Closed-form bounds for dibenz[a,c]anthracene in the Hubbard model

The molecule is C₂₂H₁₄, with the SMILES c1ccc2cc3c4ccccc4c4ccccc4c3cc2c1. Its 22 carbons, numbered in that order, have one π orbital each, and the 26 bonds are 1–2–…–22, 1–22, 4–21, 6–19, 7–12 and 13–18. The Hamiltonian is H = −t Σ hᵢⱼ + U Σ nᵢ↑nᵢ↓, where hᵢⱼ = Σσ (c†ᵢσ cⱼσ + h.c.) hops along a bond. Here t = 1 and U = 2, so energies are in units of t.

We bracket E₀, the lowest energy of this finite lattice model with 22 π electrons, from the bond graph and its spectrum. Working figures are rounded, while bounds come from interval arithmetic.

Bounds are rounded outwards (lower ones down, upper ones up), and working figures to the nearest. Gaps and percentages come from the printed bounds.

The graph is bipartite, with the 11 atoms 1, 3, 5, 7, 9, 11, 13, 15, 17, 19 and 21 on one sublattice and 11 on the other, so by Lieb's theorem the ground state has spin 0. Its adjacency matrix A has no zero eigenvalues, and the eigenvalues are ±x, where y = x² solves y¹¹ − 26y¹⁰ + 287y⁹ − … − 169 = 0. So x = 2.55882, 2.22195, 1.97101, 1.72227, 1.37967, 1.31648, 1.20195, 1.09487, 0.79082, 0.71398 and 0.49909. Dropping the repulsion gives E₀ ≥ −2Σx ≥ −30.942.

At half filling the repulsion equals Σ(nᵢ − 1)². Give each atom all of its repulsion and half of each hop. Its d neighbours act as one orbital with hopping √d/2, so that star's lowest energy is 0.5 − √(0.25 + d). With 14 of degree 2 and eight of degree 3, E₀ ≥ −14×1.0000 − 8×1.3028 = −24.4224.

Langer and Mattis's bound splits H − 11 by spin, into two copies of Tσ + 0.5Σsᵢ(nᵢσ − ½), where Tσ is one spin's hopping and sᵢ = 2nᵢ,−σ − 1 = ±1 is conserved. With s the diagonal matrix of those signs, each is at least −½tr√(A² + 0.25 − 0.5(As + sA)). Changing sign on one sublattice reverses only the last term, so by concavity it can be dropped:
E₀ ≥ 11 − tr√(A² + 0.25) ≈ 11 − 2(2.6072 + 2.2775 + 2.0334 + 1.7934 + 1.4675 + 1.4082 + 1.3018 + 1.2036 + 0.9356 + 0.8716 + 0.7065) = −22.2126, and the certified bound is E₀ ≥ −22.213.

Counting closed walks avoids the eigenvalues. From tr A² = 52, Jensen's inequality gives E₀ ≥ 11 − 22√(26/11 + 0.25) ≥ −24.567. The graph has 26 bonds, 38 two-bond paths, 57 three-bond paths, eight three-armed stars and five 6-cycles, so tr A⁴ = 2×26 + 4×38 = 204 and tr A⁶ = 2×26 + 12×38 + 6×57 + 12×8 + 12×5 = 1006. The Gauss rule with these moments of y = x² has nodes at the roots of 446y² − 2881y + 2674, 1.1236 and 5.3361, with weights 15.5237 and 6.4763. It can only overestimate √(y + 0.25), whose fourth derivative is negative, so E₀ ≥ −22.501, which recovers 88% of the 2.354 that Jensen lost.

From above, the free determinant has double occupancy 1/4 on each atom, so E₀ ≤ 11 − 2Σx ≤ −19.941.

The free determinant Φ can also be mixed with Σ(nᵢ↑ − ½)(nᵢ↓ − ½)Φ. Φ's bond orders pᵢⱼ = (sign A)ᵢⱼ are 0.598 (1–2), 0.727 (1–22), 0.549 (3–4), 0.575 (4–5), 0.502 (4–21), 0.658 (5–6), 0.420 (6–7), 0.513 (6–19), 0.607 (7–8), 0.564 (7–12), 0.686 (8–9), 0.640 (9–10), 0.686 (10–11), 0.607 (11–12) and 0.420 (12–13) up to symmetry. Before rounding, they have Σp⁴ = 3.759 over all pairs and Σp³ = 5.817 over bonds. By Wick's theorem the new state has norm² v = (22 + 2×3.759)/16 = 1.845, and lies (30.942 + 2×5.817)/(4v) = 5.769 above Φ. This two-state mixture has about −19.942 + 2.8845 − √(2.8845² + 4v), and gives E₀ ≤ −21.019.

With the two-state mixture, −22.213 ≤ E₀ ≤ −21.019, a gap of 5.7% of that state's binding energy from separate atoms. The ground state is also a trial state at any other U′, with energy E₀ + (U′ − 2)D, where D = Σ⟨nᵢ↑nᵢ↓⟩. Langer and Mattis's bound is −28.345 at U′ = 0.5 and −16.821 at U′ = 4, so (−16.821 + 21.019)/2 ≤ D ≤ (−21.019 + 28.345)/1.5. The mean double occupancy D/22 therefore lies between 0.095 and 0.222.